The hyperfine ground state of an organic radical with 16 nuclei

A spin 1/2, S₁, has H = Σ A S₁·I (model values, MHz) with 1 × ¹³C (I = 1/2, A = 50), 2 × ²H (I = 1, A = 40), 6 × ¹H (I = 1/2, A = 30), 2 × ²H (I = 1, A = 10), 1 × ¹H (I = 1/2, A = −12) and 4 × ¹⁹F (I = 1/2, A = −20). Bound the lowest energy E₀.

Bounds are rounded outwards (lower ones down, upper ones up), term by term in the sums for δ. Errors come from the printed bounds.

E₀ is at least the sum of the minima of H's parts, and for spins a ≤ b a dot product lies between −a(b+1) and ab. Nucleus by nucleus, E₀ ≥ −50×(1/2)×(1/2 + 1) − 2×40×(1/2)×(1 + 1) − 6×30×(1/2)×(1/2 + 1) − 2×10×(1/2)×(1 + 1) − 12×(1/2)×(1/2) − 4×20×(1/2)×(1/2) = −295.5.

Call the groups' total spins S₂ to S₇. A star of bonds has no sign problem, so by Perron–Frobenius the ground state has each at its largest size, K = 1/2 for S₂, 2×1 = 2 for S₃, 6×1/2 = 3 for S₄, 2×1 = 2 for S₅, 1/2 for S₆ and 4×1/2 = 2 for S₇. Lieb–Mattis gives its total spin, S = |1/2 + 2 + 3 + 2 − 1/2 − 2 − 1/2| = 9/2. The collinear state gives E₀ ≤ −(1/2)×(50×1/2 + 40×2 + 30×3 + 10×2 + 12×1/2 + 20×2) = −130.5, and group by group E₀ ≥ −50×(1/2)×(1/2 + 1) − 40×(1/2)×(2 + 1) − 30×(1/2)×(3 + 1) − 10×(1/2)×(2 + 1) − 12×(1/2)×(1/2) − 20×(1/2)×2 = −195.5.

Slice the couplings into nested layers, each with one coupling to a sum of spins S(…):
  10 S₁·S₂ ≥ −10×(1/2)×(1/2 + 1) = −7.5
  10 S₁·S(2,3) ≥ −10×(1/2)×(5/2 + 1) = −17.5
  20 S₁·S(2,3,4) ≥ −20×(1/2)×(11/2 + 1) = −65
  10 S₁·S(2,3,4,5) ≥ −10×(1/2)×(15/2 + 1) = −42.5
  −12 S₁·S₆ ≥ −12×(1/2)×(1/2) = −3
  −20 S₁·S₇ ≥ −20×(1/2)×2 = −20
So E₀ ≥ −155.5.

The negative couplings give at least −23, and the positive ones can be treated better. For spin 1/2 and A > 0 the ground state has every group up and the central spin down, mixed with single flip-flops. Its energy is −ΣAK/2 − δ, where the secular equation reads δ = Σ A²K/(2ΣAK + 2δ − A). Here 2ΣAK = 430 and A²K = 50²×1/2 = 1250, 40²×2 = 3200, 30²×3 = 2700, 10²×2 = 200. The right side falls with δ, so upper and lower bounds alternate, starting from half the largest A:
  δ ≤ 25 gives δ ≥ 1250/430 + 3200/440 + 2700/450 + 200/470 ≥ 2.9 + 7.27 + 6 + 0.42 = 16.59
  δ ≥ 16.59 gives δ ≤ 1250/413.18 + 3200/423.18 + 2700/433.18 + 200/453.18 ≤ 3.03 + 7.57 + 6.24 + 0.45 = 17.29
  δ ≤ 17.29 gives δ ≥ 1250/414.58 + 3200/424.58 + 2700/434.58 + 200/454.58 ≥ 3.015 + 7.536 + 6.212 + 0.439 = 17.202
  δ ≥ 17.202 gives δ ≤ 1250/414.404 + 3200/424.404 + 2700/434.404 + 200/454.404 ≤ 3.017 + 7.54 + 6.216 + 0.441 = 17.214
So E₀ ≥ −23 − (430/4 + 17.214) = −147.714.

From above, couple spins of sizes a and b to c (a ⊗ b → c), step by step. In a coupled state Sᵢ acts as gᵢS(X) (projection theorem), with g = 1 at first. Joining X to Y adds the energy G times the product S(X)·S(Y), where G = Σ A gᵢgⱼ over the bonds between them:
  Align S(2,3,4) to 11/2: g = 1/11 for spin 1/2, 4/11 for spin 2 and 6/11 for spin 3.
  Align S(6,7) to 5/2: g = 1/5 for spin 1/2 and 4/5 for spin 2.
  S₁ with S(2,3,4), 1/2 ⊗ 11/2 → 5: product (30 − 0.75 − 35.75)/2 = −3.25, G = 50×(1/11) + 40×(4/11) + 30×(6/11) = 390/11, energy −2535/22; g scales by (0.75 − 3.25)/30 = −1/12 and 13/12.
  S(1,2,3,4) with S₅, 5 ⊗ 2 → 7: product (56 − 30 − 6)/2 = 10, G = 10×(−1/12) = −5/6, energy −25/3; g scales by (30 + 10)/56 = 5/7 and 2/7.
  S(1…5) with S(6,7), 7 ⊗ 5/2 → 9/2: product (24.75 − 56 − 8.75)/2 = −20, G = −12×(−5/84)×(1/5) − 20×(−5/84)×(4/5) = 23/21, energy −460/21.
So E₀ ≤ −2535/22 − 25/3 − 460/21 < −145.46, with S = 9/2.

Diagonalizing 356 states certifies −147.40 ≤ E₀ ≤ −147.39 MHz. Measured from the upper end, and relative to the 16.89 that it gains below the collinear state, the errors are 877% for nuclei, 285% for groups, 48% for layers, 1.9% for δ and 11% for the coupled state. At total Sᶻ = 9/2, ⟨Sᶻ⟩ ≈ −0.395 for S₁, 0.442 for S₂, 1.798 for S₃, 2.745 for S₄, 1.932 for S₅, −0.406 for S₆ and −1.617 for S₇, which add up to it apart from rounding.